Certified correlations of the spin-(1, ½, ½, 5/2, ½) Heisenberg chain of corner-sharing hexagons

Each cell n ∈ ℤ has spins aₙ, bₙ, cₙ, dₙ and fₙ of lengths 1, ½, ½, 5/2 and ½ (ħ = 1), and

H = Σₙ [aₙ·bₙ + aₙ·cₙ + dₙ·aₙ₊₁ + fₙ·aₙ₊₁ + bₙ·dₙ + cₙ·fₙ].

Bound the mean of O = dₙ·aₙ₊₁, averaged over n, in every ground state, and then other correlations.

Bounds, including those on probabilities, are rounded outwards (lower ones down, upper ones up). Widths and probabilities come from the printed bounds.

The spectrum of O runs from −3.5 to 2.5. A matrix-product state of bond dimension χ = 48 has energy at most U = −6.9403 per cell. A ground state of H is a trial state for H + tΣₙO, so if that operator's energy is at least L(t), then t⟨O⟩ ≥ L(t) − U.

For t = −1, that operator is the sum of the translates of

K = a₁·b₁ + a₁·c₁ + f₁·a₂ + b₁·d₁ + c₁·f₁.

The lowest sectors of K begin at −3.613 for total spin 1, −4.298 for 2 and −4.206 for 3. So ⟨O⟩ ≤ (−4.298 + 6.9403)/(−1) ≤ −2.642.

Averaged over translations, any state's density matrix on the consecutive sites d₁, f₁, a₂, b₂, c₂, d₂, f₂, a₃ (written d₁…a₃) has equal marginals on its first and last three spins. Minimizing the energy over all such matrices, at round values of t picked with hindsight from the optimization below, gives:

t | L(t) | ⟨O⟩
−1 | −4.166 | ≤ −2.774
−0.5 | −5.470 | ≤ −2.940
−0.2 | −6.3920 | ≤ −2.741
0.5 | −8.679 | ≥ −3.478
1 | −10.363 | ≥ −3.423
2 | −13.784 | ≥ −3.422

With t optimized for each side, and shown rounded, the interval closes as follows. A longer cluster gave a lower L(0) and is left out. Each row rests on separate certificates, which are not printed. At infinite t, H drops out, which leaves a bound on O alone, such as an end of its spectrum. Widths are fractions of the operator's spectral range.

best cluster tried of each length, by L(0) | L(0) | best t (lower, upper) | ⟨O⟩ | width | time
a₁…a₂ | −7.355 | ∞, −0.895 | −3.5 to −2.656 | 14% | 0.6 s
d₁…f₂ | −7.080 | 2.14, −0.53 | −3.453 to −2.797 | 11% | 0.3 s
d₁…a₃ | −7.032 | 1.39, −0.5348 | −3.418 to −2.942 | 7.9% | 2 s

Without any U, d₁…a₃ allows −3.5 to 2.5; with U = −5.49999 (χ = 1), −3.5 to −1.336; with U = −6.52 (χ = 2), −3.5 to −2.382; with U = −6.832 (χ = 4), −3.469 to −2.768; with U = −6.924 (χ = 8), −3.429 to −2.912.

The same method bounds other means. The last two columns, from the density matrix that gives L(0) and from the trial state, are uncertified.

operator | spectral range | proved on d₁…a₃ | width | at L(0) | trial state
aₙ·bₙ | 1.5 | −0.658 to −0.307 | 23% | −0.491 | −0.453
aₙ·cₙ | 1.5 | −0.748 to −0.333 | 28% | −0.559 | −0.548
dₙ·aₙ₊₁ | 6 | −3.418 to −2.942 | 7.9% | −3.233 | −3.223
fₙ·aₙ₊₁ | 1.5 | −0.752 to −0.324 | 29% | −0.556 | −0.550
bₙ·dₙ | 3 | −1.75 to −1.541 | 7.0% | −1.694 | −1.681
cₙ·fₙ | 1 | −0.642 to −0.313 | 33% | −0.497 | −0.485
bₙ·cₙ | 1 | 0.109 to 0.246 | 14% | 0.201 | 0.196
cₙ·dₙ | 3 | −1.548 to −0.705 | 28% | −1.196 | −1.123
dₙ·fₙ | 3 | 0.758 to 1.242 | 16% | 1.094 | 1.085

These averages over n have consequences, such as the following. The spins aₙ and bₙ add up to ½ with mean probability 53.8 to 77.2%. The spins aₙ and cₙ add up to ½ with mean probability 55.5 to 83.2%. The spins dₙ and aₙ₊₁ are entangled for at least some n, as −2.942 < −2.5, the limit for separable states. The spins fₙ and aₙ₊₁ add up to ½ with mean probability 54.9 to 83.5%.